Charge transfer with three strictly correlated electrons on 8 sites of a square lattice

A finite lattice model has three electrons, at most one per site. The sites are A (1,0), B (2,0), C (1,1), D (2,1), E (0,2), F (1,2), G (2,2), H (3,2):

    A B
    C D
  E F G H

The Coulomb pair energy 60/r is rounded to w = 60, 42, 30, 27, 21, 20 at squared distances r² = 1, 2, 4, 5, 8, 9. For 0 ≤ x ≤ 0.6 the mean occupations are ρ = A 0.4, B 0.6 − x, C x, D x, E 0.5, F 0.6 − x, G 0.5, H 0.4. A plan is a mixture of configurations (lists of occupied sites) with these means, and V(x) is the least mean repulsion of any plan.

The pair energies are
   B  C  D  E  F  G  H
A 60 60 42 27 30 27 21
B    42 60 21 27 30 27
C       60 42 60 42 27
D          27 42 60 42
E             60 30 20
F                60 30
G                   60

Lower bounds. For a potential u on the sites, let c be the least of repulsion minus summed u over the 56 configurations. Averaging over a plan gives V(x) ≥ c + Σ u_i ρ_i(x), a line of slope u_C + u_D − u_B − u_F. Each u below is optimal at the stated x, and a configuration that attains c is in brackets.
1. At x = 0, u = (9, 12, 45, 33, 24, 60, 33, 0) has c = 114 − 102 = 12 (ADF) and Σuρ = 75.3 + 6x, so V ≥ 87.3 + 6x.
2. At x = 0.6, u = (12, 0, 42, 45, 0, 18, 33, 3) has c = 96 − 57 = 39 (ADE) and Σuρ = 33.3 + 69x, so V ≥ 72.3 + 69x.
3. Lines 1 and 2 cross at x ≈ 0.24, where u = (3, 0, 33, 33, 0, 22, 25, 0) has c = 114 − 58 = 56 (ADF) and Σuρ = 26.9 + 44x, so V ≥ 82.9 + 44x.
4. Lines 1 and 3 cross at x ≈ 0.12, where u = (0, 3, 36, 33, 3, 31, 25, 0) has c = 114 − 64 = 50 (ADF) and Σuρ = 34.4 + 35x, so V ≥ 84.4 + 35x.
5. Lines 2 and 3 cross at x ≈ 0.42, where u = (10, 0, 40, 40, 0, 22, 32, 7) has c = 114 − 72 = 42 (ADF) and Σuρ = 36 + 58x, so V ≥ 78 + 58x.
6. Lines 3 and 4 cross at x ≈ 0.17, where u = (0, 0, 33, 33, 0, 25, 25, 0) has c = 114 − 58 = 56 (ADF) and Σuρ = 27.5 + 41x, so V ≥ 83.5 + 41x.
7. Lines 2 and 5 cross at x ≈ 0.52, where u = (10, 0, 40, 43, 0, 18, 31, 3) has c = 96 − 53 = 43 (ADE) and Σuρ = 31.5 + 65x, so V ≥ 74.5 + 65x.

Upper bounds. At both ends, and wherever the highest line changes, a plan attains it:
x = 0: 0.4 AFH + 0.4 BEG + 0.1 BEF + 0.1 BFG costs 0.4·81 + 0.4·81 + 0.1·108 + 0.1·117 = 87.3.
Lines 1 and 4, x = 2.9/29 = 0.1: 0.5 BEG + 0.3 AFH + 0.1 ADF + 0.1 CFH costs 0.5·81 + 0.3·81 + 0.1·114 + 0.1·117 = 87.9.
Lines 4 and 6, x = 0.9/6 = 0.15: 0.4 BEG + 0.3 AFH + 0.1 ADF + 0.05 BCG + 0.05 CEG + 0.05 CEH + 0.05 DFH costs 0.4·81 + 0.3·81 + 0.1·114 + 0.05·114 + 0.05·114 + 0.05·89 + 0.05·114 = 89.65.
Lines 6 and 3, x = 0.6/3 = 0.2: 0.3 AFH + 0.3 BEG + 0.1 ADF + 0.1 BCG + 0.1 CEG + 0.1 DEH costs 0.3·81 + 0.3·81 + 0.1·114 + 0.1·114 + 0.1·114 + 0.1·89 = 91.7.
Lines 3 and 5, x = 4.9/14 = 0.35: 0.25 BCG + 0.25 DEH + 0.15 AEG + 0.15 AFH + 0.1 ADF + 0.1 CEG costs 0.25·114 + 0.25·89 + 0.15·84 + 0.15·81 + 0.1·114 + 0.1·114 = 98.3.
Lines 5 and 7, x = 3.5/7 = 0.5: 0.3 AEG + 0.3 CDH + 0.1 ADF + 0.1 BCG + 0.1 CEG + 0.1 DEH costs 0.3·84 + 0.3·129 + 0.1·114 + 0.1·114 + 0.1·114 + 0.1·89 = 107.
Lines 7 and 2, x = 2.2/4 = 0.55: 0.4 CDH + 0.3 AEG + 0.1 CEG + 0.05 ADE + 0.05 ADF + 0.05 BCG + 0.05 DEG costs 0.4·129 + 0.3·84 + 0.1·114 + 0.05·96 + 0.05·114 + 0.05·114 + 0.05·117 = 110.25.
x = 0.6: 0.4 CDH + 0.2 AEG + 0.2 CEG + 0.1 ADE + 0.1 ADG costs 0.4·129 + 0.2·84 + 0.2·114 + 0.1·96 + 0.1·129 = 113.7.
Mixing neighbouring plans attains it in between, so V is exact throughout. Its greatest sag below its end-to-end chord is 4.4, and relative to that the largest gap was 106% with 2 lines, 24% with 3 or 4 and 2.9% with 5 or 6.

At a kink two potentials are optimal, so their difference stops a combination of counts n from fluctuating:
x | slope | in every optimal plan
0.1 | 6 → 35 | 9n(DH) + n(G) − 12n(E) − 20n(F) = −11, and also n(EF) = 1
0.15 | 35 → 41 | 2n(F) + n(BCE) = 2
0.2 | 41 → 44 | n(A) − n(F) = 0
0.35 | 44 → 58 | n(BEF) = 1
0.5 | 58 → 65 | 3n(D) − n(G) − 4n(FH) = −1, and also n(DG) = 1
0.55 | 65 → 69 | n(ACDG) = 2
For any bias b between 6 and 35, V(x) − bx is least at x = 0.1.